Ising model on the Lieb lattice: how to share the energy among clusters

The infinite Lieb lattice consists of the integer points (x, y) with no odd coordinate (type A) or one (type B), with metric R² = x² + y². Each site has a spin σ = ±1, and H = Σ J σᵢσⱼ − Σ h σᵢ, counting each pair once, with couplings labelled by symmetry class.

class | R² | example | pairs per site
1 | 1 | (0,0) to (1,0), A–B | 4/3
2 | 2 | (1,0) to (0,1), B–B | 4/3
3′ | 4 | (−1,0) to (1,0), B–B, a site at its midpoint | 2/3

Bound the ground-state energy per site, E₀, for (J₁, J₂, J₃′, h) = (6, 4, 1, 15), (6, 3, 2, 10) and (−12, 6, 3, 2).

With spatial averages M = ⟨σ⟩ and C = ⟨σᵢσⱼ⟩, the energy per site is E = (4/3)J₁C₁ + (4/3)J₂C₂ + (2/3)J₃′C₃′ − (1/3)hM_A − (2/3)hM_B. If a cluster's energy ε averages to E over its symmetry images, then E₀ ≥ min ε. Equal shares divide each coefficient by the number of such terms in the cluster. Optimized shares, from a linear program, move weight between terms that are congruent under the lattice's symmetries. Consistent marginals also allow differences of congruent products that are not in H, which average to zero too. Every bound is checked exactly on all states. The clusters need not be nested, and a site's letter also stands for its value.

sites | cluster | terms in M_A, M_B, C₁, C₂, C₃′ | states up to symmetry
5 | a (0,−1), b (−1,0), c (0,0), d (1,0), e (0,1) | 1, 4, 4, 4, 2 | 12
7 | a (0,−1), b (2,−1), c (−1,0), d (0,0), e (1,0), f (0,1), g (2,1) | 1, 6, 4, 6, 3 | 80
9 | a (0,−1), b (2,−1), c (−1,0), d (0,0), e (1,0), f (2,0), g (3,0), k (0,1), l (2,1) | 2, 7, 8, 8, 4 | 176
13 | a (−1,−2), b (1,−2), c (−2,−1), d (0,−1), e (2,−1), f (−1,0), g (0,0), k (1,0), l (−2,1), m (0,1), o (2,1), p (−1,2), r (1,2) | 1, 12, 4, 16, 6 | 1140

The 5-site cluster can be checked by hand. The table below lists its states up to symmetry, with their sums of the terms in M_A, M_B, C₁, C₂, C₃′, and their energies.
For (6, 4, 1, 15), equal shares for (M_A, M_B, C₁, C₂, C₃′) are (−5, −5/2, 2, 4/3, 1/3), which gives ε₁ ≥ −29/3.
For (6, 3, 2, 10), equal shares are (−10/3, −5/3, 2, 1, 2/3), which gives ε₂ ≥ −6.
For (−12, 6, 3, 2), equal shares are (−2/3, −1/3, −4, 2, 1), which gives ε₃ ≥ −28/3.

abcde | sums of its terms | 6ε₁ | 3ε₂ | 3ε₃
+++++ | 1, 4, 4, 4, 2 | −6 | 10 | −24
++++− | 1, 2, 2, 0, 0 | −36 | −8 | −28
+++−− | 1, 0, 0, 0, −2 | −34 | −14 | −8
++−++ | −1, 4, −4, 4, 2 | −42 | −18 | 76
++−+− | −1, 2, −2, 0, 0 | −24 | −12 | 24
++−−− | −1, 0, 0, 0, −2 | 26 | 6 | −4
+−+−+ | 1, 0, 0, −4, 2 | −58 | −18 | −20
+−+−− | 1, −2, −2, 0, 0 | −24 | −12 | 24
+−−−+ | −1, 0, 0, −4, 2 | 2 | 2 | −16
+−−−− | −1, −2, 2, 0, 0 | 84 | 32 | −20
−−+−− | 1, −4, −4, 4, 2 | 18 | 2 | 80
−−−−− | −1, −4, 4, 4, 2 | 174 | 70 | −12

For (6, 4, 1, 15), take σ = −1 only where y ≡ 1 mod 2 (3-site cell). Its moments (M_A, M_B, C₁, C₂, C₃′) are (1, 0, 0, −1, 1), so E₀ ≤ −29/3. The table gives a lowest state of each cluster under equal shares, and its lower bounds. Gaps, in brackets, are relative to the ordering energy (a uniformly random configuration’s energy minus this one’s), 29/3. Consistent marginals gain nothing over optimized shares on these clusters. An entry “same” repeats the bound to its left.

sites | lowest state | equal | optimized
5 | +−+−+ | −29/3 | same
7 | ++−+−++ | −13 (34%) | −29/3
9 | ++−+−+−++ | −233/21 (15%) | −29/3
13 | +++−+−+−+−+++ | −47/3 (62%) | −29/3

So E₀ = −29/3. On 7 sites equal shares pick ++−+−++, which, averaged over the cluster's symmetries, gives ⟨e⟩ = −1 but ⟨b⟩ = 1, although these are congruent.

For (6, 3, 2, 10), take the structure found for (6, 4, 1, 15). Its moments are (1, 0, 0, −1, 1), so E₀ ≤ −6. Gaps, in brackets, are relative to the ordering energy, 6. Consistent marginals gain nothing over optimized shares on these clusters.

sites | lowest state | equal | optimized
5 | ++−++ | −6 | same
7 | ++−+−++ | −74/9 (37%) | −6
9 | ++−+−+−++ | −146/21 (16%) | −6
13 | +++−+−+−+−+++ | −110/9 (104%) | −6

So E₀ = −6.

For (−12, 6, 3, 2), take σ = −1 only at (0,1), with periods (2,2), (2,−2) (6-site √2×√2 cell). Its moments are (1, 1/2, 1/2, 0, 0), so E₀ ≤ −28/3. Gaps, in brackets, are relative to the ordering energy, 28/3. Consistent marginals gain nothing over optimized shares on these clusters.

sites | lowest state | equal | optimized
5 | ++++− | −28/3 | same
7 | +−++++− | −112/9 (33%) | −28/3
9 | ++++−++++ | −202/21 (3.1%) | −28/3
13 | +−−+++++++−−+ | −160/9 (90%) | −28/3

So E₀ = −28/3. On 7 sites equal shares pick +−++++−, which gives ⟨ac⟩ = 1 but ⟨be⟩ = −1.

The linear programs for the two largest clusters took 0.07 s on 9 sites and 0.4 s on 13 sites.